A particle in a convex pentagon

The vertices are A(0, 0), B(3, 0), C(4, 1), D(4, 2) and E(2, 3). Bound the lowest eigenvalue λ of the continuum −∇² with hard walls.

Bounds are rounded outwards (lower ones down, upper ones up), and mean energies are rounded up. Gaps and errors come from the printed bounds.

Each side has a linear function d that vanishes on it, and a point's distance from it is d/|∇d|.

side | function | length | value at (5/2, 3/2) | length/distance
AB | d₁ = y | 3 | 3/2 | 2
BC | d₂ = y + 3 − x | √2 | 2 | 1
CD | d₃ = 4 − x | 1 | 3/2 | 2/3
DE | d₄ = 8 − x − 2y | √5 | 5/2 | 2
EA | d₅ = 3x − 2y | √13 | 9/2 | 26/9

The area is S = 7.5, the perimeter P = 11.256, and the last column adds up to Q = 8.5556. As 8d₁ + 3d₄ + d₅ = 24, the inradius is R ≤ 24/(8 + 3√5 + √13) ≤ 1.311. With j = 2.4048255… the first zero of J₀, the classical inequalities for convex regions give:

name | inequality | bound
Hersch | λ ≥ (π/2R)² | 1.435
Makai | λ ≥ (πP/4S)² | 1.389
Faber–Krahn | λ ≥ πj²/S | 2.422
Pólya–Szegő | λ ≤ j²Q/2S | 3.299
Pólya | λ ≤ (πP/2S)² | 5.558

Next, |∇ψ|² = (1/10)(∂xψ + 3∂yψ)² + (1/10)(3∂xψ − ∂yψ)². The longest chords in these directions are 1×(1, 3) (between E and (1, 0)) and (10/11)×(3, −1) (between C and (14/11, 21/11)). On a chord t×v, the squared derivative along v costs at least π²/t², so λ ≥ π²(1/10 + 121/1000) ≥ 2.181.

Barta's bound is the infimum of −∇²φ/φ for a positive φ. With φ = d₁^0.8 d₂^0.3 d₃^0.6 d₄^0.7 d₅^0.9 that ratio is

0.16/d₁² + 0.42/d₂² + 0.24/d₃² + 1.05/d₄² + 1.17/d₅² − 0.48/(d₁d₂) + 2.24/(d₁d₄) + 2.88/(d₁d₅) − 0.36/(d₂d₃) + 0.42/(d₂d₄) + 2.7/(d₂d₅) − 0.84/(d₃d₄) + 3.24/(d₃d₅) − 1.26/(d₄d₅).

Exact Bernstein coefficients on 15 triangles show it to be at least 1.74. At (2.6, 1.3), where d = (1.3, 1.7, 1.4, 2.8, 5.2), it is 1.751. This bound is below Faber–Krahn's.

Crouzeix–Raviart elements prove λ₂ ≥ 5.98, so Temple's bound is mean − variance/(5.98 − mean). The trial states are d₁d₂d₃d₄d₅ times a polynomial. The mean energy and variance below belong to the polynomial that is best for Temple, and Rayleigh's upper bound has its own.

degree | terms | mean | variance | Temple | Rayleigh | gap/Rayleigh | time
0 | 1 | 3.832 | 13.0 | no bound | 3.832 | – | 7 ms
1 | 3 | 2.970 | 1.528 | 2.462 | 2.902 | 15% | 8 ms
2 | 6 | 2.9603 | 1.415 | 2.491 | 2.802 | 11% | 10 ms
4 | 15 | 3.3542 | 1.926 | 2.620 | 2.766 | 5.3% | 20 ms
6 | 28 | 3.298 | 1.715 | 2.658 | 2.759 | 3.7% | 30 ms
8 | 45 | 3.265 | 1.60 | 2.675 | 2.7568 | 3.0% | 50 ms

Lehmann–Goerisch with 501 quintic finite-element functions gives 2.755420 ≤ λ ≤ 2.755427. Measured from the latter, Temple's error at degree 8 is about 59 times Rayleigh's. At C, with 135.0°, ψ grows as r^1.33, but these polynomials as r².